The best order of 6 unequal parallel dipoles in a linear harmonic trap

6 classical particles move on the x axis: 1 of kind A (moment q = 1, trap energy 1.5x²), 3 of kind B (moment q = 3, trap energy 0.5x²) and 2 of kind C (moment q = 4, trap energy x²). A pair at distance r adds qq′/r³. Find the order in the ground state, and enclose its energy E₀.

Bounds, including the cost of other orders, are rounded outwards (lower ones down, upper ones up), and the closest rival's energy down and its slack up. Percentages come from the printed bounds.

Clusters first. Write each trap energy as kx²/2. The k total 10, so Lagrange's identity bounds the trap energy below by Σ_pairs kk′r²/20, and each pair can be minimized alone.
pair | number | energy | best r | minimum
AB | 3 | (3/20)r² + 3/r³ | 1.974 | 0.9745
AC | 2 | (3/10)r² + 4/r³ | 1.821 | 1.6572
BB | 3 | (1/20)r² + 9/r³ | 3.064 | 0.7823
BC | 6 | (1/10)r² + 12/r³ | 2.825 | 1.3303
CC | 1 | (1/5)r² + 16/r³ | 2.605 | 2.2623
So E₀ ≥ 18.82. The sum of a triple's three such pair energies has the minimum (certified as below) BAB 2.836 (×3), BAC 4.183 (×6), CAC 6.025 (×1), BBB 3.099 (×1), BCB 4.107 (×6), BCC 6.127 (×3). Each pair lies in 4 triples, and dividing the total by 4 gives E₀ ≥ 21.43. The 15 clusters of 4, divided by 6, give 26.16. The 6 clusters of 5, divided by 4, give 29.68.

In a fixed order each pair energy is convex in x′ − x, so it lies above its tangent at trial positions, a constant force 3qq′/r⁴. The particles then decouple. With G the net force on one from the others, minimizing kx²/2 − Gx gives E ≥ E_trial − Σ (kx − G)²/(2k) for that whole order. Take BBCACB at −4.02, −2.37, −0.78, 0.4, 1.65, 3.47. For each later particle, a row gives the distance, the pair energy and the force on that particle.
B₁ | 1.65, 2.0035, 3.643 | 3.24, 0.3528, 0.327 | 4.42, 0.0347, 0.024 | 5.67, 0.0658, 0.035 | 7.49, 0.0214, 0.009
B₂ | 1.59, 2.9853, 5.633 | 2.77, 0.1412, 0.153 | 4.02, 0.1847, 0.138 | 5.84, 0.0452, 0.023
C₃ | 1.18, 2.4345, 6.189 | 2.43, 1.1151, 1.377 | 4.25, 0.1563, 0.11
A₄ | 1.25, 2.048, 4.915 | 3.07, 0.1037, 0.101
C₅ | 1.82, 1.9905, 3.281
particle | G | kx | slack
B₁ | −4.038 | −4.02 | 0.00016
B₂ | −2.304 | −2.37 | 0.0022
C₃ | −1.716 | −1.56 | 0.0061
A₄ | 1.35 | 1.2 | 0.0038
C₅ | 3.184 | 3.3 | 0.0034
B₆ | 3.524 | 3.47 | 0.0015
The rows' pair energies sum to 2.4782 + 3.3564 + 3.7059 + 2.1517 + 1.9905, and the trap adds 20.4800. The minimum for BBCACB is therefore in [34.145, 34.163].

trial for BBCACB | lower | upper | gap/E₀
equal spacing 1.5 from −4.05, matched to the equilibrium | 0.1 | 37 | 108%
equilibrium rounded to 0.1 | 32.9 | 34.3 | 4.1%
equilibrium rounded to 0.01 | 34.145 | 34.163 | 0.053%
equilibrium rounded to 0.001 | 34.16197 | 34.16215 | 0.00053%
Measured from the final upper bound, the cluster bounds leave 45%, 37%, 23% and 13%.

The closest rival, BBACCB, taken at −3.73, −2.05, −0.84, 0.32, 1.95, 3.75, has the unbalanced forces 0.035, −0.065, 0.002, 0.203, −0.156, −0.008, so it can't go below its energy less its slack, 34.998 − 0.020 = 34.978. Certifying all 30 orders (up to reflection) at their equilibria, in interval arithmetic, took 0.05 s. The table has the lowest 14 and the highest two.
rank | order | spacings | E, at least
1 | BBCACB | 1.65, 1.59, 1.18, 1.25, 1.83 | 34.16214
2 | BBACCB | 1.68, 1.21, 1.16, 1.62, 1.80 | 34.997
3 | BCABCB | 1.82, 1.23, 1.08, 1.50, 1.78 | 35.99
4 | BBCABC | 1.64, 1.58, 1.17, 1.13, 1.60 | 37.35
5 | BBBACC | 1.63, 1.46, 1.11, 1.18, 1.73 | 37.56
6 | BACCBB | 1.44, 1.15, 1.56, 1.56, 1.63 | 37.84
7 | BBACBC | 1.67, 1.20, 1.15, 1.49, 1.57 | 38.41
8 | BCBABC | 1.78, 1.49, 1.07, 1.12, 1.58 | 39.29
9 | BBBCAC | 1.61, 1.44, 1.47, 1.15, 1.35 | 39.44
10 | BBABCC | 1.66, 1.19, 1.05, 1.45, 1.69 | 39.52
11 | BCABBC | 1.81, 1.22, 1.06, 1.38, 1.55 | 39.56
12 | BACBCB | 1.43, 1.14, 1.44, 1.47, 1.76 | 39.84
13 | BABCCB | 1.41, 1.05, 1.43, 1.59, 1.77 | 40.03
14 | BBCBAC | 1.62, 1.55, 1.44, 1.05, 1.33 | 40.22
29 | ACBBBC | 1.12, 1.38, 1.29, 1.32, 1.50 | 53.72
30 | ABBBCC | 1.01, 1.29, 1.28, 1.39, 1.64 | 54.65
The first equilibrium's energy is at most 34.16215. So 34.16214 ≤ E₀ ≤ 34.16215, and the ground state is BBCACB. Any inequivalent order costs at least 0.83 more, about 2.4% of E₀.